A random-field ferromagnet on the square-octagon lattice, repeating every 36 sites

The infinite square-octagon lattice consists of the integer points (x, y) with exactly one coordinate divisible by 3, with metric R² = x² + y². Spins σ = ±1 have H = −Σ J σσ′ − Σ η σ, with bonds on the pairs at R² = 1 and those at 2. The couplings have periods (9,0) and (0,9). A cell's sites are a (1,0), b (2,0), c (4,0), d (5,0), e (7,0), f (8,0), g (0,1), h (3,1), i (6,1), j (0,2), k (3,2), l (6,2), m (1,3), n (2,3), o (4,3), p (5,3), q (7,3), r (8,3), s (0,4), t (3,4), u (6,4), v (0,5), w (3,5), x (6,5), y (1,6), z (2,6), A (4,6), B (5,6), C (7,6), D (8,6), F (0,7), G (3,7), K (6,7), L (0,8), M (3,8), N (6,8). Two letters name a bond, which may cross into the next cell. Unless listed, J = 1 and η = 0.

Sample 1: η = −1 on f, n, q; η = 1 on e, m; η = −2 on d, r; η = 2 on D, K; η = −3 on c, y; η = 3 on z.
Sample 2: η = −1 on l, L, M; η = 1 on b, c, d, k, x, K; η = −2 on g, i, j, n, o, F, N; η = 2 on a, m, t, y; η = −3 on h, q, v, z, G; η = 3 on e, u, A, B.
Sample 3: η = −1 on c, q, t, C; η = 1 on f, g, n, s, F; η = −2 on a, h, p, r, B, D, L; η = 2 on e, m, z, N; η = −3 on k, o, K; η = 3 on w, x, A.
Sample 4: η = −1 on a, n, x, y, z, F; η = 1 on h, k, l, G; η = −2 on c, d; η = −3 on e, m, o, r, u, v, C, N; η = 3 on b, j, p, q, M.

Bound each sample's ground-state energy per cell, E₀, over all configurations of the infinite lattice.

Per cell, E = −S + 2W, where S is the sum of the strengths |J| and |η|, and W is that sum over the broken (positive) terms. A path of bonds between opposite fields, written [a…b], must break a bond or an end's field. If such paths are weighted so that those through each term add to at most its strength, their total weight is at most W. Those tried here repeat no letter and have at most 6 terms.

Sample 1 has S = 76. Its shortest candidates have 3 terms ([ef], [mn], [yz]), and the best weights give W ≥ 3. Breaking ef, mn, yz in every cell would pay for these, but gives [dNK] no break. Allowing up to 4, 5, 6 terms (10, 23, 39 candidates) gives 6, 8, 9.
The certificate puts weight 1 on [ef], [yz], [dNK], [mjr], [yFD], [yvD], [cMGz], [ntwz], [quxBK]. So E₀ ≥ −76 + 2·9 = −58.
Setting σ = −1 on the whole cell breaks e, m, z, D, K (a single letter is a field), so W = 9 and E₀ = −58. The shortest paths proved 33% of W.

Sample 2 has S = 112. Its shortest candidates have 3 terms ([AG], [KN], [aL], [ag], [bM], [bh], [cM], [ch], [dN], [di], [eN], [ei], [hk], [jm], [kn], [ko], [mn], [nt], [ot], [qu], [vy], [yF], [yz]), and the best weights give W ≥ 17. Breaking ag, aL, ei, eN, jm, mn, nt, ot, qu, AG, KN, b, c, d, k, y in every cell would pay for these, but gives [abM] no break. Allowing up to 4, 5 terms (53, 126 candidates) gives 20, 21.
The certificate puts weight 1 on [ag], [aL], [bh], [ch], [di], [ei], [eN], [hk], [jm], [mn], [nt], [ot], [qu], [vy], [yz], [AG], [KN], [efg], [lpu], [zwA], [xCDF]. So E₀ ≥ −112 + 2·21 = −70.
Setting σ = +1 only on e, u, x, A, B, C, K breaks ef, ei, eN, pu, qu, wA, AG, CD, KN, a, b, c, d, k, m, t, y, so W = 21 and E₀ = −70. The shortest paths proved 81% of W.

Sample 3 has S = 103. Its shortest candidates have 3 terms ([AB], [DF], [FL], [KN], [ag], [fL], [kn], [nt], [rs], [tw], [xB], [xC]), and the best weights give W ≥ 10. Breaking ag, fL, kn, rs, xB, xC, AB, KN, t, F in every cell would pay for these, but gives [cdN] no break. Allowing up to 4, 5 terms (43, 100 candidates) gives 15, 18.
The certificate puts weight 1 on [kn], [tw], [xC], [xB], [AB], [FL], [KN], [agf], [efL], [gjr], [msr], [pux], [svD], [cMGA], [eilp], [hcdN], [mnto], [zyFD]. So E₀ ≥ −103 + 2·18 = −67.
Setting σ = +1 only on e, f, g, j, m, n, s, t, v, w, y, z, A, F, G, N breaks ag, dN, ei, fL, jr, kn, ot, rs, vD, AB, DF, FL, GM, KN, t, x, so W = 18 and E₀ = −67. The shortest paths proved 56% of W.

Sample 4 has S = 107. Its shortest candidates have 3 terms ([ab], [cM], [ch], [jm], [jr], [kn], [ko], [op], [pu], [qr], [qu], [zG]), and the best weights give W ≥ 11. Breaking ab, ch, cM, jm, jr, op, pu, qr, qu, zG, k in every cell would pay for these, but gives [agj] no break. Allowing up to 4, 5 terms (35, 86 candidates) gives 13, 15.
The certificate puts weight 1 on [ab], [ch], [cM], [jm], [jr], [kn], [op], [pu], [qr], [qu], [eil], [zGM], [bhko], [efgj], [xBAG]. So E₀ ≥ −107 + 2·15 = −77.
Setting σ = +1 only on b, h, j, k, l, p, q, M breaks ab, ch, cM, gj, il, jm, jr, kn, ko, op, pu, qr, qu, GM, G, so W = 15 and E₀ = −77. The shortest paths proved 73% of W.

All this took 0.2 s, with the cell's paths already listed.